²¹N in the p1/2–s1/2–d5/2 shell model with a surface delta force

²¹N is modelled as one proton and eight neutrons outside an inert ¹²C core, in the finite basis of the orbits 0p1/2, 1s1/2 and 0d5/2 at ε = 0, 3.1 and 3.9 MeV. They interact only through the surface delta force −4πA δ(Ω₁₂), with all radial integrals set to 1 and A = 0.8 MeV for pairs of isospin 0 and 1.2 MeV for isospin 1. Bound the ground-state energy E, the lowest of 76 levels.

Bounds are rounded outwards (lower ones down, upper ones up). Gaps come from the printed numbers, and each set of other percentages is rounded to sum to 100%, counting any unlisted rest.

Diagonal elements of the interaction V, in MeV:
p1/2–p1/2, J = 0, 1: −1.20, −0.80
p1/2–s1/2, J = 0, 1: −1.60, −1.07 (T = 0) and 0, −0.80 (T = 1)
p1/2–d5/2, J = 2, 3: −1.60, −0.91 (T = 0) and 0, −1.03 (T = 1)
s1/2–s1/2, J = 0, 1: −1.20, −0.80
s1/2–d5/2, J = 2, 3: −0.64, −1.60 (T = 0) and −1.44, 0 (T = 1)
d5/2–d5/2, J = 0…5: −3.60, −1.30, −0.82, −0.73, −0.34, −1.14
Between J = 0 pairs in p1/2, s1/2, d5/2, V ≈ [−1.20, −1.20, −2.08; −1.20, −1.20, −2.08; −2.08, −2.08, −3.60].

Average over all determinants of protons (p1/2)¹, neutrons (p1/2)² (s1/2)² (d5/2)⁴. Pair counts times means of the unrounded V, isospin 0 then 1, are 1.5·(−0.800) + 1.5·(−1.200) for p1/2–p1/2, 1·(−1.200) + 5·(−0.600) for p1/2–s1/2, 2·(−1.200) + 10·(−0.600) for p1/2–d5/2, 1·(−1.200) for s1/2–s1/2, 8·(−0.600) for s1/2–d5/2 and 6·(−0.720) for d5/2–d5/2. With Σε = 21.8, this centroid, which E can't exceed, is about −4.12.

H is the sum over 36 pairs of V + (ε₁ + ε₂)/8, whose lowest eigenvalues, with their (J, T), are at least −5.286 (0⁺, 1), −1.684 (1⁺, 0), −1.409 (3⁺, 0) and −1.353 (2⁺, 1). So E ≥ 36·(−5.286) ≥ −190.30. By Sasaki's bound one pair state holds at most (9 − 1)/2 = 4 pairs, so filling the multiplets gives E ≥ 12·(−5.286) + 12·(−1.684) + 12·(−1.409) ≥ −100.55.

Minimizing ⟨H⟩ over two-body density matrices that obey necessary conditions gives a lower bound. Coupled to good angular momentum, the matrix has 30 entries, with ⟨T²⟩ ≥ 63/4. D, Q and G require ⟨O†O⟩ ≥ 0 for O = aa, a†a† and a†a, and T1 and T2 require ⟨O†O + OO†⟩ ≥ 0 for a†a†a† and a†a†a, in blocks labelled by the rank, parity and isospin of O. Where a row's optimum clearly violates a block not yet imposed, one is named. The last row gives up isospin averaging, to fix exactly Z = 1 valence proton.
conditions | blocks, largest size | E ≥ | gap | violated eigenvalue | time
D | 16, 3 | −190.294 | 4166% | G(1⁺, 0): −4.0 | 10 ms
DQ | 32, 3 | −189.975 | 4159% | G(1⁺, 0): −3.5 | 30 ms
DG | 36, 3 | −14.313 | 134% | T2(1/2⁻, 1/2): −0.30 | 40 ms
DQG | 52, 3 | −14.313 | 134% | T2(1/2⁻, 1/2): −0.30 | 50 ms
+T1 | 75, 8 | −12.712 | 97% | T2(3/2⁺, 1/2): −0.095 | 80 ms
+T2 | 102, 24 | −11.158 | 61% | – | 0.2 s
+sharp Z | 110, 48 | −8.489 | 0.11% | – | 2 s
From above, Hartree–Fock (0.1 s) gives −5.614 and diagonalization in the better parity sector (33 states, 20 ms) gives −8.484. So −8.489 ≤ E ≤ −8.484 MeV, with the lower bound from the +sharp Z row, whose own certificate isn't printed. Gaps to that upper bound are shares of 4.364 MeV, the trial state's gain below the centroid.

In the trial state, the DQG certificate's squares make up its gap of 5.829 MeV (D 64%, G 36%). Of its 20 G blocks, these matter most. Listed, from unrounded values, are the lowest eigenvalue at the DQ optimum, the MeV lost if the block is dropped, its squares' value in the trial state, and the main transitions in its leading square.
block | eigenvalue | loss | value | transitions
(3⁺, 0) | −3.11 | 9.7 | 0.01 | 45% d5/2→s1/2, 30% d5/2→d5/2, 25% s1/2→d5/2
(1⁺, 0) | −3.50 | 8.5 | 0.83 | 96% d5/2→d5/2
(2⁻, 0) | −3.25 | 2.4 | 0.41 | 85% d5/2→p1/2, 15% p1/2→d5/2
(1⁻, 0) | −3.36 | 0.90 | 0.26 | 78% s1/2→p1/2, 22% p1/2→s1/2
(3⁻, 0) | −3.25 | 0.87 | 0.34 | 85% d5/2→p1/2, 15% p1/2→d5/2
(0⁻, 0) | −3.36 | 0.72 | 0.08 | 91% s1/2→p1/2, 9% p1/2→s1/2
(2⁺, 0) | −3.11 | 0.036 | 0.14 | 75% d5/2→d5/2, 14% d5/2→s1/2, 11% s1/2→d5/2

The orbits' occupations (uncertified), and the number of pairs in the fullest J = 0 isotriplet, with I the total spin:
optimum | p1/2 | s1/2 | d5/2 | pairs | ⟨I²⟩
DQ | 2.00 | 1.84 | 5.16 | 36.00 | −336.3
DQG | 1.96 | 1.96 | 5.08 | 1.80 | 0.0
+T1 | 2.26 | 1.79 | 4.95 | 2.11 | 0.0
+T2 | 2.53 | 1.88 | 4.59 | 2.05 | 0.1
Hartree–Fock | 3.00 | 1.62 | 4.38 | 1.50 | 7.9
diagonalization | 2.90 | 1.70 | 4.41 | 1.67 | 0.8
The +T2 optimum is still no state, as an odd number of nucleons has ⟨I²⟩ ≥ 3/4.

Neighbouring nuclei, with the same H, have these two lower bounds and upper bound:
nucleus | DQG | +T2, proton number fixed exactly | E ≤
¹⁹N | −12.00 | −7.49 | −7.45
²⁰N | −13.22 | −8.01 | −5.42
²¹N | −14.32 | −8.49 | −8.48
²²N | −15.03 | −6.49 | −6.48
Removing a neutron from ²¹N changes E by 0.47 to 3.07 MeV. E(²⁰N) + E(²²N) − 2E(²¹N) is between 2.46 and 5.08, so ²¹N lies below its neighbours' mean.